A moment bootstrap for the spinless t–V model on the triangular lattice at n = 1/5

Spinless fermions move on an infinite two-dimensional lattice. The bond vectors, in the lattice basis, are (1,0), (0,1), (1,1). Each site has six bonds.

  H = Σ_bonds [−t T_ij + V n_i n_j],

with T_ij = c†_i c_j + h.c. and n_i = c†_i c_i. Here t = 1 and V = 1. There are n = 1/5 fermions per site, and e is the ground-state energy per site. Which families of operators raise the lower bound on e most?

Bounds on e are rounded outwards (lower ones down, upper ones up), and a tiny safety margin can shift even round values. Gaps and percentages come from the rounded bounds.

For any operators O_a, the matrix ⟨O_a† O_b⟩ is positive semidefinite. The expectation values (moments) of a ground state averaged over the symmetries of H obey this. So the least energy of all symmetric moments that do, and that have the given density, is a lower bound, which a sum of squares certifies. Sites are named by position, so 10 is the site at (1,0). The equation of motion
  [c(11), H] = −[c(00) + c(01) + c(10) + c(12) + c(21) + c(22)] + [n(00) + n(01) + n(10) + n(12) + n(21) + n(22)] c(11)
suggests which O to try.

Positive density matrices on single bonds, kept throughout, give e ≥ −1.20001. At that optimum the amplitudes g = ⟨c†_i c_j⟩ around a site have Σg² = 6 × 0.200² ≈ 0.240, above Pauli's limit ⟨n⟩(1 − ⟨n⟩) = 0.200 × 0.800 ≈ 0.160. Operators are taken from windows: those of radius 0 to 3, counted in bonds, around the sites 00 01 hold 2, 10, 24 and 44 sites. Taking as O every c_i and c†_i in the largest window gives −0.83544. With windows of radius 0, 1, 2 and 3 this bound is −1.20001, −0.90769, −0.85184 and −0.83544.

Upper bounds come from trial states. Uncorrelated sites, filled at random, have energy 0.12. A Hartree–Fock state with about equal densities on all sites gives e ≤ −0.74944. Separate strips holding 13/15 of the bonds, in matrix-product states of bond dimension 50, give e ≤ −0.69136. A gap is the distance from a lower bound to −0.74944, relative to the energy 0.12 + 0.74944 = 0.86944 gained over the uncorrelated sites.

Each round now tries every remaining family and keeps the best. One-site operators fill the window of radius 3, and the others that of radius 2, which has 55 bonds. Here a pair i, j is a bond; a triple i, j, k is any three connected sites; l is two bonds from i; ñ_i = n_i − ½. Adjoints are included. The 7-site ρ is the density matrix of the sites 00 01 10 11 12 21 22. A ground state also has ⟨[H, O]⟩ = 0, which is tried for number-conserving O of low degree whose equation needs no new moments. Trials above a size limit were skipped. Each entry is the rise of the rounded lower bound, in percent of the distance 0.08600 from −0.83544 to the upper bound, and 0 stands for anything under 0.05.
family | new moments at first | round 1 | round 2
{n_i, c†_i c_j} | 127 | 0 | 1.7
c_i c_j | 41 | 0 | 0
ñ_i c_j | 192 | 53.1 | kept
ñ_i ñ_j | 40 | 0 | 0
c_i c_j c_k | 356 | 0 | 0.1
c†_i c_l | 185 | 0 | 0
c_i c_l | 98 | 0 | 0
ñ_i c_l | 433 | 0 | not tried
7-site ρ | 190 | 24.6 | 5.0
⟨[H, O]⟩ = 0 | 0 | no equations | no equations
Once ñ_i c_j is in, the gain from {n_i, c†_i c_j} grows from 0% to 1.7%. Most of what 7-site ρ offered in round 1 is also supplied by ñ_i c_j.

In the ladder each row adds to those above it. The last columns are some uncertified means at one optimum. Sums and limits use their unrounded values.
added | moments | largest matrix | seconds for this solve alone | lower bound | gap | T_ij | n_i n_j | Σg² | Pauli's limit
bonds only | 3 | 2 | <0.1 | −1.20001 | 52% | 0.400 | 0.000 | 0.240 | 0.160
c_i | 21 | 44 | <0.1 | −0.83544 | 9.9% | 0.278 | 0.000 | 0.116 | 0.160
ñ_i c_j | 213 | 154 | 2 | −0.78981 | 4.6% | 0.275 | 0.011 | 0.113 | 0.160
7-site ρ | 379 | 154 | 3 | −0.78553 | 4.2% | 0.275 | 0.014 | 0.114 | 0.160
all the others at once | 2189 | 368 | 60 | −0.78170 | 3.7% | 0.277 | 0.016 | 0.115 | 0.160

From the bound −0.78553 after round 2, leaving out c_i costs 0.06342; ñ_i c_j costs 0.02874; 7-site ρ costs 0.00428.

The gap 0.03226 of the best bound splits among the terms of H by the difference of their uncertified means:
term | coefficient per site | mean in the bound | in the best trial state | part of the gap
T_ij | −3 | 0.27659 | 0.27140 | 0.0156
n_i n_j | 3 | 0.01602 | 0.02159 | 0.0167

Result: −0.78170 ≤ e ≤ −0.74944, a gap of 3.7%.